Boundary terms in a cluster bound for the extended Hubbard model on the simple cubic lattice at n = 7/8

Spin-½ electrons move on an infinite three-dimensional lattice. The bond vectors, in the lattice basis, are (1,0,0), (0,1,0), (0,0,1). Each site has six bonds.

  H = Σ_bonds [−t T_ij + V n_i n_j] + Σ_sites U d_i,

with T_ij = Σ_σ (c†_iσ c_jσ + h.c.), n_i = n_i↑ + n_i↓ and d_i = n_i↑ n_i↓. Here t = 1, V = 0.5 and U = 4. There are n = 7/8 electrons per site, and e is the ground-state energy per site.

Take the cluster 000 001 010 011 100 101, with sites numbered 1 to 6 in that order. Sites are named by position, so 100 is the site at (1,0,0). Which equalities between the means of equivalent operators raise its lower bound on e most, once the weights of H's own terms are optimized?

Bounds are rounded outwards (lower ones down, upper ones up). Gaps and percentages come from the printed numbers.

Averaging a ground state over the lattice's symmetries keeps its energy and gives equivalent terms equal means. So if a cluster operator h has the same total coefficient, for each type of term, as one cell of H − μ Σ n_i, then e − 0.875μ = ⟨h⟩, which is at least the lowest level λ of h over all sectors of particle number and Sᶻ. Each bound has its own best μ, and a cluster's means refer to a mixture of the lowest states of h with the right density. The cluster has the bonds 12 13 15 24 26 34 56. Equal weights give
  h = −(3/7)(T_12 + T_13 + T_15 + T_24 + T_26 + T_34 + T_56) + (2/3)(d_1 + d_2 + d_3 + d_4 + d_5 + d_6) + (3/14)(n_1 n_2 + n_1 n_3 + n_1 n_5 + n_2 n_4 + n_2 n_6 + n_3 n_4 + n_5 n_6) − μ[(1/6)(n_1 + n_2 + n_3 + n_4 + n_5 + n_6)],
and e ≥ −1.5888 at μ ≈ 3.44. The largest sector has 400 states. Some of the means that should agree are (uncertified)
  d_1 0.108, d_3 0.185;
  T_12 0.302, T_13 1.120, T_34 1.203;
  n_1 n_2 0.489, n_1 n_3 0.528, n_3 n_4 0.693;
  n_1 0.741, n_3 0.942.
The optimized weights, at μ = 4.04, round to
  h = −0.77 T_12 − 1.49(T_13 + T_15 + T_24 + T_26)/4 − 0.74(T_34 + T_56)/2 + 2.49(d_1 + d_2)/2 + 1.51(d_3 + d_4 + d_5 + d_6)/4 + 0.34 n_1 n_2 + 1.21(n_1 n_3 + n_1 n_5 + n_2 n_4 + n_2 n_6)/4 − 0.05(n_3 n_4 + n_5 n_6)/2 − 2.56(n_1 + n_2)/2 − 1.48(n_3 + n_4 + n_5 + n_6)/4.
With 0, 1, 2, … electrons the lowest levels are about 0.00, −2.24, −3.91, −4.40, −4.83, −4.934, −4.933, −4.69, −4.30, −3.69, −3.01, −0.86, 1.92. The proved minimum gives e ≥ −4.9338 + 4.04 × 0.875 = −1.3988. A separate certificate, not shown, has less rounded coefficients, and its own minimum over all particle numbers gives −1.3985.

Upper bounds come from trial states. Uncorrelated sites, filled at random so as to minimize just the on-site terms, have energy 147/128. A Hartree–Fock state in a doubled cell (local spins up to 0.21, a net spin of 0.06 per site, densities that differ by up to 0.29 on equivalent sites) gives e ≤ −0.1464. Separate rods holding 2/3 of the bonds, in matrix-product states of bond dimension 50, give e ≤ 0.1533. A gap is the distance from a lower bound to −0.1464, relative to the energy 147/128 + 0.1464 ≈ 1.2948 gained over the uncorrelated sites.

If operators F and G are equivalent in the lattice, a multiple of F − G may be added to h, and the best one forces ⟨F⟩ = ⟨G⟩. Below, operators are averaged over the permutations generated by (3 5)(4 6) and (1 2)(3 4)(5 6). We write S_i for the spin at i, X_ij = Σ_σ (c†_iσ c_jσ + h.c.) n_i,−σ, Y_ij = Σ_σ (c†_iσ c_jσ + h.c.)(n_i,−σ − n_j,−σ)², S_ij = ½ c†_i σ c_j + h.c. (σ being the Pauli matrices) and R_kij = c†_k↑ c†_k↓ (c_i↓ c_j↑ + c_j↓ c_i↑) + h.c. For the five types of operator whose means disagree most, among simple ones on up to three orbitals, imposing just the most violated relation gives
  n_3 T_25 − n_1 T_46, with mean 0.518: e ≥ −1.2920;
  T_14 − T_35, with mean 0.485: e ≥ −1.2774;
  n_3 T_16 − n_3 T_46, with mean 0.421: e ≥ −1.2913;
  n_1 T_23 − n_1 T_35, with mean 0.409: e ≥ −1.2963;
  X_32 − X_35, with mean 0.281: e ≥ −1.3097.
Each step below makes such trials and keeps the best, reoptimizing all coefficients. An arrow is a translation, and ~ another symmetry.
step | F | G | their sites | ⟨F⟩, ⟨G⟩ before | both after | lower bound | its rise as a share of the starting gap
1 | T_14 | T_35 | 000 011 ~ 010 100 | 0.242, −0.243 | 0.137 | −1.2774 | 10%
2 | X_32 | X_35 | 010 001 ~ 010 100 | 0.160, 0.016 | 0.070 | −1.2590 | 1.5%
3 | n_3 T_16 | n_3 T_46 | 010 000 101 ~ 010 011 101 | 0.307, 0.198 | 0.244 | −1.2437 | 1.2%
4 | R_315 | R_312 | 010 000 100 ~ 010 000 001 | 0.070, −0.003 | 0.034 | −1.2388 | 0.4%
5 | S_3·S_45 | S_1·S_36 | 010 011 100 ~ 000 010 101 | 0.013, −0.030 | −0.023 | −1.2359 | 0.2%
6 | d_3 T_25 | d_1 T_46 | 010 001 100 ~ 000 011 101 | 0.037, −0.004 | 0.018 | −1.2325 | 0.3%
7 | Y_12 | Y_34 | 000 001 → 010 011 | 0.652, 0.580 | 0.592 | −1.2306 | 0.2%
8 | n_3 T_14 | n_1 T_35 | 010 000 011 ~ 000 010 100 | −0.030, −0.073 | −0.046 | −1.2285 | 0.2%
9 | n_3 T_26 | n_3 T_56 | 010 001 101 ~ 010 100 101 | 0.839, 0.781 | 0.814 | −1.2261 | 0.2%
10 | R_356 | R_326 | 010 100 101 ~ 010 001 101 | −0.008, −0.038 | −0.024 | −1.2247 | 0.1%
11 | S_3·S_26 | S_3·S_56 | 010 001 101 ~ 010 100 101 | 0.043, 0.012 | 0.032 | −1.2242 | 0.04%
12 | S_3·S_12 | S_3·S_15 | 010 000 001 ~ 010 000 100 | −0.024, −0.058 | −0.038 | −1.2213 | 0.2%

Optimizing the weights of H's terms imposes 6 relations and gives −1.3985. Whole families, with P_ij = c†_i↑ c†_i↓ c_j↓ c_j↑ + h.c., add to that:
family | more relations | lower bound | share of that gap closed
+ n_k T_ij | 10 | −1.2583 | 11%
+ S_k·S_ij | 10 | −1.2671 | 10%
+ T_ij | 1 | −1.2774 | 10%
+ d_k T_ij | 10 | −1.2788 | 10%
+ R_kij | 10 | −1.2949 | 8.3%
+ X_ij | 5 | −1.3005 | 7.8%
+ d_k S_i·S_j | 10 | −1.3031 | 7.6%
+ Y_ij | 3 | −1.3128 | 6.8%
+ n_k S_i·S_j | 10 | −1.3182 | 6.4%
+ n_k n_i n_j | 3 | −1.3905 | 0.6%
+ n_i d_j | 5 | −1.3932 | 0.4%
+ d_i d_j | 3 | −1.3963 | 0.2%
+ the families on up to two orbitals together | 24 | −1.2465 | 12%
+ the families on up to three orbitals together | 87 | −1.2013 | 16%
The first eight families' largest mismatches at the optimized weights are n_3 T_25 0.242 against n_1 T_46 −0.276; S_3·S_26 0.075 against S_3·S_56 −0.068; T_14 0.242 against T_35 −0.243; d_3 T_25 0.054 against d_1 T_46 −0.072; R_134 0.066 against R_315 −0.057; X_32 0.159 against X_35 −0.122; d_3 S_4·S_5 −0.010 against d_1 S_3·S_6 −0.027; Y_14 0.110 against Y_35 −0.105.
The families n_i n_j, P_ij and S_i·S_j, with seven relations in all, gain next to nothing alone and have no row. The last row took 2 s from a warm start, and the twelve chosen relations reach 90% of its gain over their starting point.

The gap 1.0549 of the best bound splits among the terms of H by the difference of their uncertified means:
term | coefficient per site | mean in the bound | in the best trial state | part of the gap
d_i | 4 | 0.1508 | 0.1706 | 0.079
T_ij | −3 | 0.9193 | 0.6240 | 0.886
n_i n_j | 1.5 | 0.6356 | 0.6953 | 0.090

Result: −1.2013 ≤ e ≤ −0.1464, a gap of 81%. The lower bound comes from adding the families on up to three orbitals together, by a separate certificate that is not shown.